Casimir inequalities for the spin-1 Heisenberg comb on a J₁–J₂ backbone

Each cell n ∈ ℤ has spins aₙ and bₙ of length 1 (ħ = 1), and

H = Σₙ [2 aₙ·aₙ₊₁ + aₙ·bₙ + aₙ·aₙ₊₂].

Bound the ground-state energy per cell, e, in exact rationals by adding angular momenta.

Bounds and percentage ranges are rounded outwards (lower ends down, upper ends up), but a fraction's decimal after ≈ is rounded to the nearest. The gap and percentages come from the printed bounds.

Averaged over n, let x = ⟨aₙ·aₙ₊₁⟩, y = ⟨aₙ·bₙ⟩ and z = ⟨aₙ·aₙ₊₂⟩, so that e = 2x + y + z. A block here is two groups of spins, with one coupling inside each and one between them. The pairs in a group of total length A add up to [A(A + 1) − Σs(s + 1)]/2, and groups of lengths A ≥ B have a scalar product in [−B(A + 1), AB]. A block's lowest level, averaged over its images under the lattice's symmetries, is a linear inequality on the means, and a linear program combines these.

Single bonds give x ≥ −2, y ≥ −2 and z ≥ −2, so e ≥ −4 − 2 − 2 = −8.

Blocks of three spins:
- (a₁ + a₂ + a₃)² ≥ 0 puts its three pairs' sum at or above (0 − 3×2)/2, so 2x + z ≥ −3 (the last optimum had −6).
Then e = (2x + z) + y ≥ −3 − 2 = −5. An optimal point is x = −1, y = −2, z = −1.

Blocks of up to four spins:
- a₁·(b₁ + a₂) ≥ −1×(2 + 1), so x + y ≥ −3.
- With a₂ + a₃ of length 0, 1 or 2, 2 (a₁ + a₄)·(a₂ + a₃) + 3 a₂·a₃ is at least 0 − 6 = −6, −6 − 3 = −9 or −12 + 3 = −9, so 7x + 4z ≥ −9 (was −11).
Then e = (1/4)(x + y) + (1/4)(7x + 4z) + (3/4)y ≥ −3/4 − 9/4 − 3/2 = −9/2 = −4.5. An optimal point is x = −1, y = −2, z = −1/2. Such blocks of five or six gain nothing in x, y and z alone.

Bring in the uncoupled p = ⟨aₙ·bₙ₊₁ + bₙ·aₙ₊₁⟩/2, which must cancel in the end:
- With a₁ + b₂ + a₃ of length 0, 1, 2 or 3, 2 a₂·(a₁ + b₂ + a₃) + a₁·b₂ + a₁·a₃ + b₂·a₃ is at least 0 − 3 = −3, −4 − 2 = −6, −6 + 0 = −6 or −8 + 3 = −5, so 4x + 2y + z + 2p ≥ −6.
- With a₁ + a₃ of length 0, 1 or 2, −b₂·(a₁ + a₃) + a₁·a₃ is at least 0 − 2 = −2, −1 − 1 = −2 or −2 + 1 = −1, so z − 2p ≥ −2.
Then e = (1/2)(4x + 2y + z + 2p) + (1/2)(z − 2p) ≥ −3 − 1 = −4. An optimal point is x = −1/2, y = −2, z = −1, p = 1/2.

Bring in the uncoupled q = ⟨aₙ·bₙ₊₂ + bₙ·aₙ₊₂⟩/2 and r = ⟨aₙ·aₙ₊₃⟩, which must cancel in the end:
- With a₁ + b₂ + a₃ of length 0, 1, 2 or 3, 3 a₂·(a₁ + b₂ + a₃) + a₁·b₂ + a₁·a₃ + b₂·a₃ is at least 0 − 3 = −3, −6 − 2 = −8, −9 + 0 = −9 or −12 + 3 = −9, so 6x + 3y + z + 2p ≥ −9.
- With b₁ + a₂ + a₃ of length 0, 1, 2 or 3, 3 a₁·(b₁ + a₂ + a₃) + b₁·a₂ + b₁·a₃ + a₂·a₃ is at least 0 − 3 = −3, −6 − 2 = −8, −9 + 0 = −9 or −12 + 3 = −9, so 4x + 3y + 3z + p + q ≥ −9.
- With a₁ + b₂ + a₃ + a₄ of length 0, 1, 2, 3 or 4, 3 a₂·(a₁ + b₂ + a₃ + a₄) + a₁·b₂ + a₁·a₃ + a₁·a₄ + b₂·a₃ + b₂·a₄ + a₃·a₄ is at least −4, −9, −10, −10 or −9, so 7x + 3y + 4z + 2p + q + r ≥ −10.
- With a₂ + a₃ of length 0, 1 or 2, −2 b₁·(a₂ + a₃) + a₂·a₃ is at least 0 − 2 = −2, −2 − 1 = −3 or −4 + 1 = −3, so x − 2p − 2q ≥ −3.
- With a₁ + a₃ of length 0, 1 or 2, −2 b₂·(a₁ + a₃) + a₁·a₃ is at least 0 − 2 = −2, −2 − 1 = −3 or −4 + 1 = −3, so z − 4p ≥ −3.
- a₁·a₄ ≤ 1×1, so r ≤ 1.
Then e = (5/51)(6x + 3y + z + 2p) + (2/17)(4x + 3y + 3z + p + q) + (2/17)(7x + 3y + 4z + 2p + q + r) + (2/17)(x − 2p − 2q) + (4/51)(z − 4p) − (2/17)r ≥ −15/17 − 18/17 − 20/17 − 6/17 − 4/17 − 2/17 = −65/17 ≈ −3.8235. An optimal point is x = −11/17, y = −32/17, z = −11/17, p = 10/17, q = 10/17, r = 1.

All two-group blocks of up to six among nine consecutive spins (ordered a₁, b₁, a₂, …), with 13 unknowns, give e ≥ −3.7582 from 12 inequalities, a separate certificate that is not printed. The uncoupled p, q and r were picked with hindsight, by trying subsets of the means in this program's certificate.

From above, take products of blocks in which two groups at full length are coupled to their least total spin. The projection theorem gives the moments, and a bond between blocks has their product. Periods of 1, 2, 3 and 4 cells were searched.
- Single spins, repeated every two cells: point a₁, b₂ up and b₁, a₂ down. Then x = −1, y = −1 and z = 1, so e ≤ −2.
- Pairs, repeated every three cells: couple a₃ with b₃ to a singlet, so that ⟨a₃·b₃⟩ = −2; point a₁, b₂ up and b₁, a₂ down. Then x = (−1 + 2×0)/3 = −1/3, y = (−2×1 − 2)/3 = −4/3 and z = (2×0 − 1)/3 = −1/3, so e ≤ −7/3 ≈ −2.3333.
- Up to five spins, repeated every two cells: couple a₁ + b₂ (spin 2) with b₁ + a₂ (spin 2) to a singlet, so that, for example, ⟨a₁·b₁⟩ = −3/2. Then x = (−3/2 + 0)/2 = −3/4, y = −3/2 and z = 0, so e ≤ −3.

Numerically, locally translation-invariant density matrices on 7 spins certify e ≥ −3.420 (0.8 s for the best cluster tried), and a matrix-product state of bond dimension 32 certifies e ≤ −3.291 (1 s). The gap between the rational bounds −3.7582 (from all two-group blocks) and −3 is 0.758, about 23% of |e| ≈ 3.291. By the numerical bounds, the rational lower bound's own error is 44 to 62% of that gap.

The matrix-product state has x = −0.851, y = −1.518, z = −0.072, p = 0.637, q = 0.047 and r = 0.317 (uncertified). Its excess over −65/17 is the sum of each inequality's slack times its multiplier:

inequality | slack | multiplier | product
6x + 3y + z + 2p ≥ −9 | 0.542 | 5/51 | 0.053
4x + 3y + 3z + p + q ≥ −9 | 1.510 | 2/17 | 0.178
7x + 3y + 4z + 2p + q + r ≥ −10 | 0.839 | 2/17 | 0.099
x − 2p − 2q ≥ −3 | 0.781 | 2/17 | 0.092
z − 4p ≥ −3 | 0.380 | 4/51 | 0.030
r ≤ 1 | 0.683 | 2/17 | 0.080

These products, from the rounded means, add up to 0.532.

With coupling J on the y and z bonds, e = 2x + Jy + Jz. Keep to coupled pairs. Other blocks then matter too:
- a₂·(a₁ + a₃) ≥ −1×(2 + 1), so x ≥ −3/2.
- With a₁ + a₃ of length 0, 1 or 2, 2 a₂·(a₁ + a₃) + a₁·a₃ is at least 0 − 2 = −2, −4 − 1 = −5 or −6 + 1 = −5, so 4x + z ≥ −5.
- a₂·(a₁ + b₂ + a₃) ≥ −1×(3 + 1), so 2x + y ≥ −4.
- With a₂ + a₃ of length 0, 1 or 2, (a₁ + a₄)·(a₂ + a₃) + 3 a₂·a₃ is at least 0 − 6 = −6, −3 − 3 = −6 or −6 + 3 = −3, so 5x + 2z ≥ −6.
- a₁·(b₁ + a₃) ≥ −1×(2 + 1), so y + z ≥ −3.

J | optimal x, y, z | e ≥
0 to 1/3 | −3/2, −1, 1 | −3
1/3 to 4/9 | −4/3, −4/3, 1/3 | −8/3 − J
4/9 to 8/7 | −1, −2, −1/2 | −2 − (5/2)J
8/7 to 8 | −5/7, −2, −1 | −10/7 − 3J